Temple and Schur bounds for Fe₃Ni₂ as a 5-site fragment of the triangular lattice

Sites 1, 3, 4 are Fe³⁺ (s = 5/2); sites 2, 5 are Ni²⁺ (s = 1). H = Σ J Sᵢ·Sⱼ over 5 bonds (model values, cm⁻¹):
J = 30 on 1–3, 1–4, 3–4, 4–5
J = 10 on 2–5
Bound E(S), the lowest energy of total spin S, and find the ground state's spin.

Bounds are rounded outwards (lower ones down, upper ones up), and the squared elements w and the terms of Schur's sum are rounded up. Errors and differences come from the printed numbers.

With S(…) summing spins, H is H₀ = 30 S₁·S₃ + 30 S(1,3,5)·S₄ plus V = 10 S₂·S₅. If S(1,3), S(1,3,5) and S(1,3,4,5) have spins a, b and c, H₀ has Kambe's levels ε = 15 a(a+1) − 15 b(b+1) + 15 c(c+1) − 393.75. Also 10 S₂·S₅ ≥ −10×1×(1 + 1) = −20.

By Weyl, a sector's nth level is at least its nth ε − 20; ρ is this bound for n = 2. Its first Kambe state has ⟨H⟩ = η ≥ E, where each bond of V adds J × projection factors × the dot product of the groups it joins. V's squared elements w to other states follow from 6j symbols, and only nonzero ones are listed. Temple gives E ≥ η − Σw/(ρ − η) if η < ρ. The Schur complement gives E ≥ L if L < ρ and Σ w/(ε − 20 − L) ≤ η − L.

S = 1/2, 18 multiplets: (a, b, c) = (2, 3, 1/2) at ε = −472.5, (3, 4, 3/2) at −457.5, (1, 2, 1/2) at −442.5, (2, 3, 3/2) at −427.5, …
  η = −472.5 + 10×(8/9)×(−1) = −8665/18, between −481.389 and −481.388, and ρ = −477.5.
  To (2, 3, 3/2) at −427.5: w = 10²×20/81 < 24.7
  To (2, 2, 1/2) at −382.5: w = 10²×56/81 < 69.14
  To (2, 2, 3/2) at −337.5: w = 10²×4/81 < 4.939
  Temple: E ≥ −481.389 − 98.779/3.888 ≥ −506.80, worse than Weyl's −492.5.
  Schur: L = −482.99 works, as 24.7/35.49 + 69.14/80.49 + 4.939/125.49 ≤ 0.696 + 0.859 + 0.04 = 1.595 ≤ 1.601.

S = 3/2, 33 multiplets: (a, b, c) = (2, 3, 1/2) at ε = −472.5, (3, 4, 3/2) at −457.5, (1, 2, 1/2) at −442.5, (2, 3, 3/2) at −427.5, …
  η = −472.5 + 10×(8/9)×(1/2) = −8425/18, between −468.056 and −468.055, and ρ = −477.5.
  To (2, 3, 3/2) at −427.5: w = 10²×50/81 < 61.73
  To (2, 2, 1/2) at −382.5: w = 10²×14/81 < 17.29
  To (2, 2, 3/2) at −337.5: w = 10²×10/81 < 12.35
  Temple fails, as η ≥ ρ.
  Schur: L = −477.51 works, as 61.73/30.01 + 17.29/75.01 + 12.35/120.01 ≤ 2.057 + 0.231 + 0.103 = 2.391 ≤ 9.454. Only L < ρ stops L from rising, although V doesn't couple the first state to the second.

S = 5/2, 42 multiplets: (a, b, c) = (3, 4, 3/2) at ε = −457.5, (2, 3, 3/2) at −427.5, (4, 5, 5/2) at −412.5, (1, 2, 3/2) at −397.5, …
  η = −457.5 + 10×(1/2)×(3/2) = −450, and ρ = −447.5.
  To (3, 4, 5/2) at −382.5: w = 10²×7/24 < 29.17
  To (3, 3, 3/2) at −337.5: w = 10²×81/560 < 14.47
  To (3, 3, 5/2) at −262.5: w = 10²×1/40 = 2.5
  Temple: E ≥ −450 − 46.14/2.5 ≥ −468.46.
  Schur: L = −450.78 works, as 29.17/48.28 + 14.47/93.28 + 2.5/168.28 ≤ 0.605 + 0.156 + 0.015 = 0.776 ≤ 0.78.

Diagonalization certifies −482.59848 ≤ E(1/2) ≤ −482.59847. Errors from that upper end, relative to η − E ≈ −481.388 + 482.59847 = 1.21047, with Schur and Ritz keeping the lowest Kambe states exactly:
  Weyl: ≥ −492.5 (818%)
  Temple: ≥ −506.80 (1999%)
  1 to 3 states: ≥ −482.99 (32%), ≤ −481.388 (100%)
  5 states: ≥ −482.77 (14%), ≤ −481.91 (57%)
  12 states: ≥ −482.59865 (0.015%), ≤ −482.5963 (0.18%)
Second-order perturbation theory, −481.388 − 24.7/45 − 69.14/90 − 4.939/135 ≈ −482.74, is too low by 12% of η − E.

For other spins Weyl gives E(7/2) ≥ −432.5 from (4, 5, 5/2), E(9/2) ≥ −357.5 from (5, 6, 7/2), E(11/2) ≥ −222.5 from (5, 6, 9/2), and no less for the rest. So S = 1/2 is lowest, by between −477.51 + 482.59847 = 5.08847 and −468.055 + 482.59848 = 14.54348 cm⁻¹.